Certified correlations of the spin-1 Heisenberg cross-coupled ladder

Each cell n ∈ ℤ has spins aₙ and bₙ of length 1 (ħ = 1), and

H = Σₙ [aₙ·aₙ₊₁ + bₙ·bₙ₊₁ + aₙ·bₙ + 2 (aₙ·bₙ₊₁ + bₙ·aₙ₊₁)].

Bound the mean of O = bₙ·aₙ₊₁, averaged over n, in every ground state, and then other correlations.

Bounds are rounded outwards (lower ones down, upper ones up). Widths come from the printed bounds.

The spectrum of O runs from −2 to 1. A matrix-product state of bond dimension χ = 48 has energy at most U = −6.305 per cell. A ground state of H is a trial state for H + tΣₙO, so if that operator's energy is at least L(t), then t⟨O⟩ ≥ L(t) − U.

For t = 2, that operator is the sum of the translates of

K = 0.6 a₁·a₂ + 0.4 a₂·a₃ + 0.4 b₁·b₂ + 0.6 b₂·b₃ + 0.7 a₁·b₁ − 0.4 a₂·b₂ + 0.7 a₃·b₃ + a₁·b₂ + a₂·b₃ + 2 b₁·a₂ + 2 b₂·a₃.

The lowest sectors of K begin at −9.624 for total spin 0, −9.737 for 1 and −9.7624 for 2. So ⟨O⟩ ≥ (−9.763 + 6.305)/2 ≥ −1.729.

For t = −2, take

K = a₁·a₂ + b₁·b₂ + 0.5 a₁·b₁ + 0.5 a₂·b₂ + 2 a₁·b₂.

For total spin 0, with a₁ + b₁ of length 0, 1 or 2, the matrix is [[−2, 0, 0], [0, −3, 0], [0, 0, −5]]. The lowest sectors of K begin at −5 for total spin 0, −4.954 for 1 and −4.120 for 2. So ⟨O⟩ ≤ (−5 + 6.305)/(−2) ≤ −0.652.

Averaged over translations, any state's density matrix on the consecutive sites a₁, b₁, a₂, b₂, a₃, b₃, a₄ (written a₁…a₄) has equal marginals on its first and last five spins. Minimizing the energy over all such matrices, at round values of t picked with hindsight from the optimization below, gives:

t | L(t) | ⟨O⟩
−5 | −6.632 | ≤ 0.066
−2 | −4.488 | ≤ −0.908
−1 | −5.399 | ≤ −0.906
1 | −8.144 | ≥ −1.839
2 | −9.743 | ≥ −1.719
5 | −15.031 | ≥ −1.746

With t optimized for each side, and shown rounded, the interval closes as follows. Each row rests on separate certificates, which are not printed. At infinite t, H drops out, which leaves a bound on O alone, such as an end of its spectrum. Widths are fractions of the operator's spectral range.

best cluster tried of each length, by L(0) | L(0) | best t (lower, upper) | ⟨O⟩ | width | time
a₁…b₂ | −8.459 | ∞, −2.03 | −2 to −0.664 | 45% | 0.08 s
a₁…a₃ | −7.100 | 4.484, −1.82 | −1.783 to −0.683 | 37% | 0.1 s
a₁…b₃ | −6.674 | 2.65, −1.41 | −1.718 to −0.934 | 26% | 0.3 s
a₁…a₄ | −6.674 | 2.66, −1.463 | −1.710 to −0.952 | 25% | 1 s

Without any U, a₁…a₄ allows −2 to 1; with U = −4.99999 (χ = 1), −1.957 to −0.262; with U = −5.671 (χ = 2), −1.871 to −0.591; with U = −6.169 (χ = 4), −1.756 to −0.864; with U = −6.254 (χ = 8), −1.728 to −0.918.

The same method bounds other means. The last two columns, from the density matrix that gives L(0) and from the trial state, are uncertified.

operator | spectral range | proved on a₁…a₄ | width | at L(0) | trial state
aₙ·aₙ₊₁ | 3 | −1.320 to −0.322 | 33% | −1.010 | −0.972
aₙ·bₙ | 3 | 0.284 to 1 | 24% | 0.897 | 0.905
aₙ·bₙ₊₁ | 3 | −1.710 to −0.952 | 25% | −1.388 | −1.316
bₙ·aₙ₊₁ | 3 | −1.710 to −0.952 | 25% | −1.388 | −1.317
(aₙ·bₙ)² | 3 | 1 to 1.335 | 11% | 1.006 | 1.005
(bₙ·aₙ₊₁)² | 3 | 1.830 to 3.192 | 45% | 2.484 | 2.357
bₙ·aₙ₊₂ | 3 | 0.323 to 1 | 23% | 0.898 | 0.801
aₙ·aₙ₊₂ | 3 | 0.656 to 1 | 11% | 1.000 | 0.846
aₙ·bₙ₊₂ | 3 | 0.323 to 1 | 23% | 0.898 | 0.802

These averages over n have consequences. The term aₙ·bₙ has a positive mean energy, at least 0.284.